Is FBeCl linear or bent?

Let ρ be the departure of the F–Be–Cl angle of FBeCl from 180°, in radians, and model the bend as motion in a whole plane with radius ρ. In cm⁻¹,

H = −3.55∇² + V, V = 5836ρ² + 888ρ⁴.

V was fitted to CCSD(T)/def2-TZVPP energies along a relaxed scan to ρ = 0.8 (rms error under 0.5 cm⁻¹), and K = 3.55 comes from the mass-weighted length of that path's inner part; the rounded numbers define H. Its levels E(n, ℓ) have n radial nodes and angular momentum ℓ. Bound γ = 1 − 4[E(0,1) − E(0,0)]/[E(1,0) − E(0,0)], which is −1 for a harmonic linear molecule and +1 for a rigidly bent one. All claims are about this model, not about experiment.

Bounds, including derived ones, are rounded outwards (lower ones down, upper ones up). Slacks come from the printed numbers.

V is lowest at 180°, with harmonic quantum 2√(3.55·5836) = 287.9. Put t = ρ². The uncertainty relation in sector ℓ is ⟨−∇²⟩⟨t⟩ ≥ (ℓ + 1)², so a line under V(t) gives a bound. V exceeds its tangent at t = b by 888(t − b)². For ℓ = 0, b = 0.02 gives −0.355 + 2√(3.55·5871.52), so E(0,0) ≥ 288.39. For ℓ = 1, b = 0.05 gives −2.22 + 4√(3.55·5924.8), so E(0,1) ≥ 577.8. For ℓ = 2, b = 0.07 gives −4.35 + 6√(3.55·5960.32), so E(0,2) ≥ 868.4.

From above, the radial function ρ^p exp(−kt) has ⟨tʲ⟩ = (p + 1)…(p + j)/(2k)ʲ and kinetic energy 2Kk(1 + ℓ²/p), or 2Kk at ℓ = 0. For ℓ = 0, p = 0 and k = 20.4 give kinetic energy 144.84000 and ⟨V⟩ = 143.03922 + 1.06690, so E(0,0) ≤ 288.9462. For ℓ = 1, p = 1 and k = 20.5 give kinetic energy 291.10000 and ⟨V⟩ = 284.68293 + 3.16954, so E(0,1) ≤ 578.9525. For ℓ = 2, p = 2 and k = 20.6 give kinetic energy 438.78000 and ⟨V⟩ = 424.95146 + 6.27769, so E(0,2) ≤ 870.0092.

Barta's bound, the least local energy Hψ/ψ of a nodeless radial function, can follow the shape of V. The function exp(−22.4469t)(1 + 0.75t)^2.8 has local energy

(288.926 + 435.371t + 93.0557t² + 590.142t³ + 499.5t⁴)/(1 + 0.75t)²,

which dips to 288.9260 at t = 0 and 288.9275 at t = 0.055. The table gives its minimum, checked by Sturm's theorem, and each bound's slack, which is its distance to the opposite bound in the last row of the final table, relative to the zero-point energy 288.9.

ℓ | Barta's function | bound | slack | slack of the tangent | slack from above
0 | exp(−22.4469t)(1 + 0.75t)^2.8 | 288.925 | 0.0069% | 0.19% | 0.00043%
1 | ρ exp(−23.5091t)(1 + 0.504t)^6.2 | 578.913 | 0.013% | 0.40% | 0.0010%
2 | ρ² exp(−24.493t)(1 + 0.37t)^11 | 869.910 | 0.032% | 0.55% | 0.0023%

E(1,0) has a node, so Barta's bound does not reach it. Write V = −8.355192 + 6008.272ρ² + 888(ρ² − 0.097)², and replace the square of R = ρ² − 0.097 by RPR ≤ R², where P projects on N states of the oscillator in front, as Bazley and Fox do. That lowers every level and leaves a finite matrix. With Ritz values from above, in N + 1 states:

N | E(0,0) | E(0,1) | E(0,2) | E(1,0) | γ | time
1 | [288.42, 288.95] | [577.9, 579.0] | [868.4, 870.1] | [868.4, 871.1] | [−1.006, −0.983] | 20 ms
2 | [288.94493, 288.94496] | [578.94959, 578.94962] | [870.00258, 870.00265] | [868.9, 871.1] | [−1.0002, −0.9926] | 10 ms
3 | [288.94495, 288.94496] | [578.94960, 578.94962] | [870.00261, 870.00265] | [871.05661, 871.05671] | [−0.992777, −0.992776] | 40 ms

So in this model FBeCl is close to the linear limit. E(1,0) − E(0,2), which is zero for an oscillator, lies in [1.0539, 1.0541]; first order in 888ρ⁴ gives 2·888·3.55/5836 = 1.08.

Gaps and ratios use the printed bounds unless stated. Intermediate decimals and uncertified values are each rounded from full precision. The verdict uses the row N = 3.